Completing the square for H₅⁴⁺ as a crossed bow tie

Nucleus 1 (charge 1) is at (0,0,0); nuclei 2,3 (charge 1) are at height z = 1.2, 1 from the z axis, at azimuths 0° and 180°; nuclei 4,5 (charge 1) are at height z = −1.2, 1 from the z axis, at azimuths 90° and 270°. They are held fixed. An electron in ℝ³, at distances r₁, …, r₅ from them, has H = −½Δ − 1/r₁ − … − 1/r₅ in atomic units. We bound its ground energy E from below by an inequality that holds point by point.

Bounds are rounded outwards (lower ones down, upper ones up), and the proved floor on W also leaves a small margin. Gaps, and the percentages of them closed, come from the printed numbers.

For any real vector field F, ‖∇ψ + Fψ‖² ≥ 0 shows that E is at least the infimum of W = V + ½div F − ½|F|², V being H's potential. With unit vectors uᵢ pointing away from the nuclei, div uᵢ = 2/rᵢ. So F = u₁ + u₂ + u₃ + u₄ + u₅ cancels V exactly, but reaches |F| = 5 far away and proves only E ≥ −12.5.

The point group D₂d makes the sites within {2–5} equivalent. The distances are
site | to 1 | to 2 | to 3 | to 4 | to 5
1 | 0 | 1.56 | 1.56 | 1.56 | 1.56
2 | 1.56 | 0 | 2 | 2.79 | 2.79

Keep those cusps but let F = Σ fᵢuᵢ weaken with tᵢ = rᵢ/(rᵢ + 1.5). Then V + ½div F = Σ [(fᵢ − Zᵢ)/rᵢ + ½uᵢ·∇fᵢ], Zᵢ being the charges. Tuning the coefficients, and then searching among round ones nearby, gives
f₁ = 1 − 1.3t₁ + 1.7t₁² + 2.3t₁(t₂+t₃+t₄+t₅),
f₂ = 1 − 2.2t₂ − 3.1t₂² + 1.3t₂t₁ + 0.3t₂t₃ + 0.3t₂(t₄+t₅),
and the others by symmetry. Far away every t is 1, so Σ fᵢ = 10.6 + 4×(−2.1) = 2.2 and W = −2.42. At some nearer points, in floating point, with W from the two rounded columns before it:
point | all tᵢ | all fᵢ | V + ½div F | ½F² | W
midway 1–2 | 0.34 0.34 0.52 0.59 0.59 | 2.35 0.21 −0.51 −0.84 −0.84 | −2.625 | 0.215 | −2.840
midway 2–3 | 0.44 0.40 0.40 0.63 0.63 | 2.87 0.06 0.06 −1.00 −1.00 | −2.456 | 0.522 | −2.978
midway 2–4 | 0.32 0.48 0.57 0.48 0.57 | 2.31 −0.34 −0.76 −0.34 −0.76 | −2.307 | 0.750 | −3.057
1.5 beyond 2, seen from the centroid | 0.67 0.50 0.68 0.74 0.74 | 4.99 −0.12 −0.93 −1.23 −1.23 | −1.147 | 1.454 | −2.601
At a nucleus W stays finite, but can depend on the direction of approach: −3.06 at 1 and −2.76 ± 0.12 at 2. The lowest value that a search finds is −3.099, at the distances 1.9, 3.1, 3.1, 0.34, 2.2 from the nuclei. Points prove nothing between them, so interval arithmetic covers space, up to symmetry, with about 100000 boxes, and proves W ≥ −3.11 in all of them and beyond. Hence E ≥ −3.11.

W is concave in the coefficients, so tuning them is a convex problem. The proved floors below come from unrounded coefficients, tuned with a penalty on their size and a margin far away to spare boxes; the last column is the optimum without those, on sample points and uncertified. If ten million boxes give no proof, the penalty is raised, and the table counts only the last try. Gaps are measured from the top of −2.9771 ≤ E ≤ −2.9760, which 18 Sturmian shells give in 2.4 s.
terms in fᵢ | coefficients | E ≥ | gap/(−E) | boxes | time | optimum
tᵢ | 2 | −4.39 | 48% | 2000 | 0.2 s | −4.37
up to tᵢ² | 4 | −3.47 | 17% | 60000 | 0.3 s | −3.45
up to tᵢ⁴ | 8 | −3.32 | 12% | 100000 | 0.4 s | −3.30
up to tᵢ², tᵢtⱼ | 8 | −3.042 | 2.2% | 2000000 | 5.1 s | −3.039
up to tᵢ³, tᵢtⱼ | 10 | −3.039 | 2.1% | 3000000 | 8.3 s | −3.037
up to tᵢ⁴, tᵢtⱼ, tᵢ²tⱼ, tᵢtⱼ² | 20 | −2.999 | 0.77% | 8000000 | 23 s | −2.986

From the optimum −3.45, two more powers of tᵢ close 32% of the gap, and the products tᵢtⱼ instead close 87%. Leaving out one product and its symmetric partners lowers the optimum −3.039 to −3.136 for t₁t₂ (1.56 apart), −3.075 for t₂t₃ (2 apart) and −3.068 for t₂t₄ (2.79 apart).